The saturation field of a Heisenberg magnet on an infinite decorated chain of three sites per cell

Site i has spin sᵢ and spin vector Sᵢ (ħ = 1). H is the sum of h over all shifts of the site numbers by multiples of 3. When −BΣᵢ Sᵢᶻ is added, the fully polarized state is a ground state exactly when B ≥ B*. Enclose B* for
  (a) h = S₁·S₂ + 3S₁·S₃ + 2S₂·S₄ + 3S₃·S₄ + 3S₃·S₆, with all spins 5/2
  (b) h = S₁·S₂ + S₁·S₃ + 2S₂·S₄ + S₃·S₄ + 2S₃·S₆, with all spins 1/2
  (c) h = 4S₁·S₂ + 4S₁·S₃ + 3S₂·S₄ + 4S₃·S₄ + 4S₃·S₆, with all spins 1
  (d) h = 3S₁·S₂ + S₁·S₃ + S₂·S₄ + 2S₃·S₄ + 2S₃·S₆, with all spins 1

Bounds are rounded outwards (lower ones down, upper ones up). Percentages come from the rounded numbers as printed.

(a) Put nᵢ = sᵢ − Sᵢᶻ ≥ 0 and let J be the couplings. Counted from the polarized state, the energy is Σ Jnᵢnⱼ + Σ (B − Σⱼ Jsⱼ)nᵢ plus the transverse exchange. With |A|² = A†A, that exchange is the cross part of W/2, where
  W = |S₁⁺ + S₂⁺|² + 2|S₂⁺ + S₄⁺|² + 3|S₃⁺ + S₄⁺ + S₆⁺|² + translates.
The rest of W is Σ κᵢSᵢ⁻Sᵢ⁺, and Sᵢ⁻Sᵢ⁺ = nᵢ(2sᵢ + 1 − nᵢ) ≤ 2sᵢnᵢ. Both W and Σ Jnᵢnⱼ are nonnegative and can be dropped. So no number of flips lowers the energy once B ≥ Σⱼ Jsⱼ + κᵢsᵢ at every site:
site | Σⱼ Jsⱼ | κᵢ | field
1 | 45/2 | 1 + 2 + 3 = 6 | 75/2
2 | 15/2 | 1 + 2 = 3 | 15
3 | 30 | 3 + 3 = 6 | 45
So B* ≤ 45.

One magnon, made by Σ uᵢSᵢ⁻, lowers the energy if B < Σ Jsᵢsⱼ(uᵢ − uⱼ)²/Σ sᵢuᵢ². With u = (0, 0, 1), changing sign from cell to cell,
  B* ≥ [(75/2)·1² + (75/4)·2²]/[(5/2)·1²] = 45. The bounds meet, so B* = 45.

(b) Now
  W = |S₁⁺ + S₂⁺|² + 2|S₂⁺ + S₄⁺|² + |S₃⁺ + S₆⁺|² + |S₃⁺ + S₄⁺ + S₆⁺|² + translates.
It is enough that B reach these fields:
site | Σⱼ Jsⱼ | κᵢ | field
1 | 5/2 | 1 + 2 + 1 = 4 | 9/2
2 | 3/2 | 1 + 2 = 3 | 3
3 | 3 | 1 + 1 + 1 + 1 = 4 | 5
So B* ≤ 5.

With u = (0, 0, 1), changing sign from cell to cell,
  B* ≥ [(1/2)·1² + (1/2)·2²]/[(1/2)·1²] = 5. The bounds meet, so B* = 5.

(c) Now
  W = 3|S₁⁺ + S₂⁺|² + (1/2)|S₁⁺ + 2S₂⁺|² + (3/2)|2S₂⁺ + S₄⁺|² + 4|S₃⁺ + S₄⁺ + S₆⁺|² + translates.
It is enough that B reach these fields:
site | Σⱼ Jsⱼ | κᵢ | field
1 | 15 | 3 + 1/2 + 3/2 + 4 = 9 | 24
2 | 7 | 3 + 2 + 6 = 11 | 18
3 | 16 | 4 + 4 = 8 | 24
So B* ≤ 24.

With u = (0, 0, 1), changing sign from cell to cell,
  B* ≥ [8·1² + 4·2²]/[1²] = 24. The bounds meet, so B* = 24.

(d) Now
  W = (21/22)|S₁⁺ + 2S₂⁺|² + (2/11)|2S₁⁺ + 3S₂⁺|² + (1/2)|2S₂⁺ + S₄⁺|² + (3/22)|S₃⁺ + 2S₄⁺|² + |S₃⁺ + S₆⁺|² + (5/22)|2S₃⁺ + 2S₄⁺ + S₆⁺|² + (1/11)|3S₃⁺ + 3S₄⁺ + 2S₆⁺|² + translates.
It is enough that B reach these fields:
site | Σⱼ Jsⱼ | κᵢ | field
1 | 7 | 21/22 + 8/11 + 1/2 + 6/11 + 10/11 + 9/11 = 49/11 | 126/11
2 | 4 | 42/11 + 18/11 + 2 = 82/11 | 126/11
3 | 7 | 3/22 + 1 + 1 + 10/11 + 5/22 + 9/11 + 4/11 = 49/11 | 126/11
So B* ≤ 126/11.

With u = (2, −1, 7), changing sign from cell to cell,
  B* ≥ [3·3² + 5² + 1² + 2·9² + 2·14²]/[2² + 1² + 7²] = 607/54 ≥ 11.2407.

Hence 11.2407 ≤ B* ≤ 11.4546, a gap of 1.9% of the lower bound.